Boundary terms in a cluster bound for the Emery model on the CuO chain

Spin-½ holes move on an infinite one-dimensional lattice with sites A and B in each cell. A is copper, and the rest oxygen. Each cell's bonds, with the far end's cell offset in brackets, are A–B, B–A(1). Each site has two bonds.

  H = Σ_bonds [−t T_ij + V n_i n_j] + Σ_sites [U d_i + ε n_i],

with T_ij = Σ_σ (c†_iσ c_jσ + h.c.), n_i = n_i↑ + n_i↓ and d_i = n_i↑ n_i↓. Here t = 1 and V = 0.5; U = 10, ε = 0 on A; U = 4, ε = 3 on B. There are n = 2/3 holes per site, or 4/3 per cell, and e is the ground-state energy per site.

Take the cluster A0 B0 A1 B1 A2 B2, with sites numbered 1 to 6 in that order. Sites are named by position, so B1 is site B of cell 1. Which equalities between the means of equivalent operators raise its lower bound on e most, starting from equal weights?

Bounds are rounded outwards (lower ones down, upper ones up). Gaps and percentages come from the printed numbers.

Averaging a ground state over the lattice's symmetries keeps its energy and gives equivalent terms equal means. So if a cluster operator h has the same total coefficient, for each type of term, as one cell of H − μ Σ n_i, then 2e − (4/3)μ = ⟨h⟩, which is at least the lowest level λ of h over all sectors of particle number and Sᶻ. Each bound has its own best μ, and a cluster's means refer to a mixture of the lowest states of h with the right density. The cluster has the bonds 12 23 34 45 56. Equal weights give
  h = −0.4(T_12 + T_23 + T_34 + T_45 + T_56) + (10/3)(d_1 + d_3 + d_5) + (4/3)(d_2 + d_4 + d_6) + 0.2(n_1 n_2 + n_2 n_3 + n_3 n_4 + n_4 n_5 + n_5 n_6) + (n_2 + n_4 + n_6) − μ[(1/3)(n_1 + n_2 + n_3 + n_4 + n_5 + n_6)],
and e ≥ 0.1537 at μ ≈ 2.77. The largest sector has 400 states. Some of the means that should agree are (uncertified)
  d_1 0.006, d_3 0.021, d_5 0.058;
  n_2 0.287, n_4 0.450, n_6 0.577;
  T_12 0.686, T_23 0.741, T_34 0.650, T_45 0.937, T_56 1.099;
  n_1 n_2 0.185, n_2 n_3 0.161, n_3 n_4 0.335, n_4 n_5 0.317, n_5 n_6 0.421;
  n_1 0.913, n_3 0.867, n_5 0.905.

Upper bounds come from trial states. Uncorrelated sites, filled at random so as to minimize just the on-site terms, have energy 2/3. A Hartree–Fock state (local spins up to 0.44, a net spin of 0.17 per site) gives e ≤ 0.3632. Matrix-product states of bond dimension 16, 40 and 100 give e ≤ 0.2466, 0.2438 and 0.2434. A gap is the distance from a lower bound to 0.2434, relative to the energy 2/3 − 0.2434 ≈ 0.4233 gained over the uncorrelated sites.

If operators F and G are equivalent in the lattice, a multiple of F − G may be added to h, and the best one forces ⟨F⟩ = ⟨G⟩. We write S_i for the spin at i, X_ij = Σ_σ (c†_iσ c_jσ + h.c.) n_i,−σ, Y_ij = Σ_σ (c†_iσ c_jσ + h.c.)(n_i,−σ − n_j,−σ)² and S_ij = ½ c†_i σ c_j + h.c. (σ being the Pauli matrices). For the five types of operator whose means disagree most, among simple ones on up to three orbitals, imposing just the most violated relation gives
  T_46 − T_24, with mean 0.590: e ≥ 0.1652;
  n_5 T_46 − n_3 T_24, with mean 0.514: e ≥ 0.1653;
  n_3 T_46 − n_5 T_24, with mean 0.492: e ≥ 0.1645;
  Y_56 − Y_12, with mean 0.478: e ≥ 0.1633;
  T_56 − T_34, with mean 0.449: e ≥ 0.1635.
Each step below makes such trials and keeps the best, reoptimizing all coefficients. An arrow is a translation, and ~ another symmetry.
step | F | G | their sites | ⟨F⟩, ⟨G⟩ before | both after | lower bound | its rise as a share of the starting gap
1 | n_5 T_46 | n_3 T_24 | A2 B1 B2 → A1 B0 B1 | 0.595, 0.081 | 0.322 | 0.1653 | 13%
2 | T_56 | T_12 | A2 B2 → A0 B0 | 0.966, 0.629 | 0.803 | 0.1743 | 10%
3 | n_4 T_12 | n_6 T_34 | B1 A0 B0 → B2 A1 B1 | 0.393, 0.230 | 0.318 | 0.1782 | 4.3%
4 | S_3·S_14 | S_5·S_36 | A1 A0 B1 → A2 A1 B2 | −0.114, −0.237 | −0.176 | 0.1839 | 6.4%
5 | X_21 | X_65 | B0 A0 → B2 A2 | 0.202, 0.100 | 0.159 | 0.1873 | 3.8%
6 | S_5·S_24 | S_1·S_24 | A2 B0 B1 ~ A0 B0 B1 | 0.071, −0.002 | 0.033 | 0.1888 | 1.7%
7 | X_62 | X_26 | B2 B0 ~ B0 B2 | −0.005, −0.053 | −0.027 | 0.1913 | 2.8%
8 | S_3·S_5 | S_1·S_3 | A1 A2 → A0 A1 | −0.130, −0.215 | −0.175 | 0.1921 | 0.9%
9 | n_1 T_34 | n_3 T_56 | A0 A1 B1 → A1 A2 B2 | 0.762, 0.695 | 0.721 | 0.1927 | 0.7%
10 | S_4·S_5 | S_5·S_6 | B1 A2 ~ A2 B2 | −0.141, −0.185 | −0.158 | 0.1935 | 0.9%
11 | X_15 | X_51 | A0 A2 ~ A2 A0 | −0.076, −0.123 | −0.099 | 0.1942 | 0.8%
12 | n_1 | n_5 | A0 → A2 | 0.917, 0.874 | 0.900 | 0.1957 | 1.7%

At step 7 the largest mismatch, 0.074 between n_1 T_34 and n_5 T_23, would have gained 0.0007, against 0.0025 for the one kept. Steps 1, 3, 4, 5, 6, 7, 8, 9, 10 and 11 bring in operators that h did not contain. Rounded to three decimals, the final certificate, at μ = 3.176, adds to h
  0.083(n_5 T_46 − n_3 T_24) + 0.156(T_56 − T_12) + 0.092(n_4 T_12 − n_6 T_34) + 0.129(S_3·S_14 − S_5·S_36) + 0.068(X_21 − X_65) + 0.071(S_5·S_24 − S_1·S_24) + 0.223(X_62 − X_26) + 0.054(S_3·S_5 − S_1·S_3) + 0.046(n_1 T_34 − n_3 T_56) + 0.081(S_4·S_5 − S_5·S_6) + 0.094(X_15 − X_51) + 0.142(n_1 − n_5).
With 0, 1, 2, … holes the lowest levels are about 0.00, −1.47, −2.83, −3.843, −3.843, −3.843, −3.36, −2.05, −0.30, 1.76, 4.69, 7.86, 11.30. The proved minimum gives e ≥ [−3.8433 + 3.176 × 4/3]/2 ≥ 0.1956. A separate certificate, not shown, has less rounded coefficients, and its own minimum over all particle numbers gives 0.1957.

Optimizing the weights of H's terms imposes 16 relations and gives 0.2058. Whole families, with P_ij = c†_i↑ c†_i↓ c_j↓ c_j↑ + h.c. and R_kij = c†_k↑ c†_k↓ (c_i↓ c_j↑ + c_j↓ c_i↑) + h.c., add to that:
family | more relations | lower bound | share of that gap closed
+ S_k·S_ij | 28 | 0.2092 | 9.0%
+ n_k S_i·S_j | 28 | 0.2088 | 8.0%
+ X_ij | 20 | 0.2087 | 7.7%
+ n_i n_j | 4 | 0.2086 | 7.4%
+ Y_ij | 8 | 0.2084 | 6.9%
+ n_k n_i n_j | 8 | 0.2084 | 6.9%
+ n_i d_j | 20 | 0.2083 | 6.6%
+ n_k T_ij | 28 | 0.2083 | 6.6%
+ R_kij | 28 | 0.2083 | 6.6%
+ d_k T_ij | 28 | 0.2079 | 5.6%
+ S_i·S_j | 8 | 0.2074 | 4.3%
+ P_ij | 8 | 0.2071 | 3.5%
+ d_k S_i·S_j | 28 | 0.2071 | 3.5%
+ T_ij | 4 | 0.2060 | 0.5%
+ d_i d_j | 8 | 0.2059 | 0.3%
+ the families on up to two orbitals together | 80 | 0.2094 | 10%
The first eight families' largest mismatches at the optimized weights are S_1·S_23 −0.210 against S_3·S_12 −0.252; n_3 S_1·S_2 −0.105 against n_1 S_2·S_3 −0.119; X_65 0.172 against X_21 0.126; n_3 n_6 0.391 against n_1 n_4 0.373; Y_56 0.397 against Y_12 0.337; n_3 n_5 n_6 0.285 against n_1 n_3 n_4 0.270; n_1 d_2 0.007 against n_5 d_6 0.002; n_4 T_12 0.311 against n_6 T_34 0.280.
The last row took 7 s from a warm start, and the twelve chosen relations reach 75% of its gain over their starting point.

The gap 0.0340 of the best bound splits among the terms of H by the difference of their uncertified means:
term | coefficient per site | mean in the bound | in the best trial state | part of the gap
d_i on A | 5 | 0.0292 | 0.0274 | −0.009
d_i on B | 2 | 0.0162 | 0.0158 | −0.001
n_i on B | 1.5 | 0.4362 | 0.4259 | −0.015
T_ij | −1 | 0.7842 | 0.7268 | 0.057
n_i n_j | 0.5 | 0.3223 | 0.3256 | 0.002

Result: 0.2094 ≤ e ≤ 0.2434, a gap of 8.0%. The lower bound comes from adding the families on up to two orbitals together, by a separate certificate that is not shown. The best mean-field energy found, 0.3632, is too high by 0.1198 to 0.1538.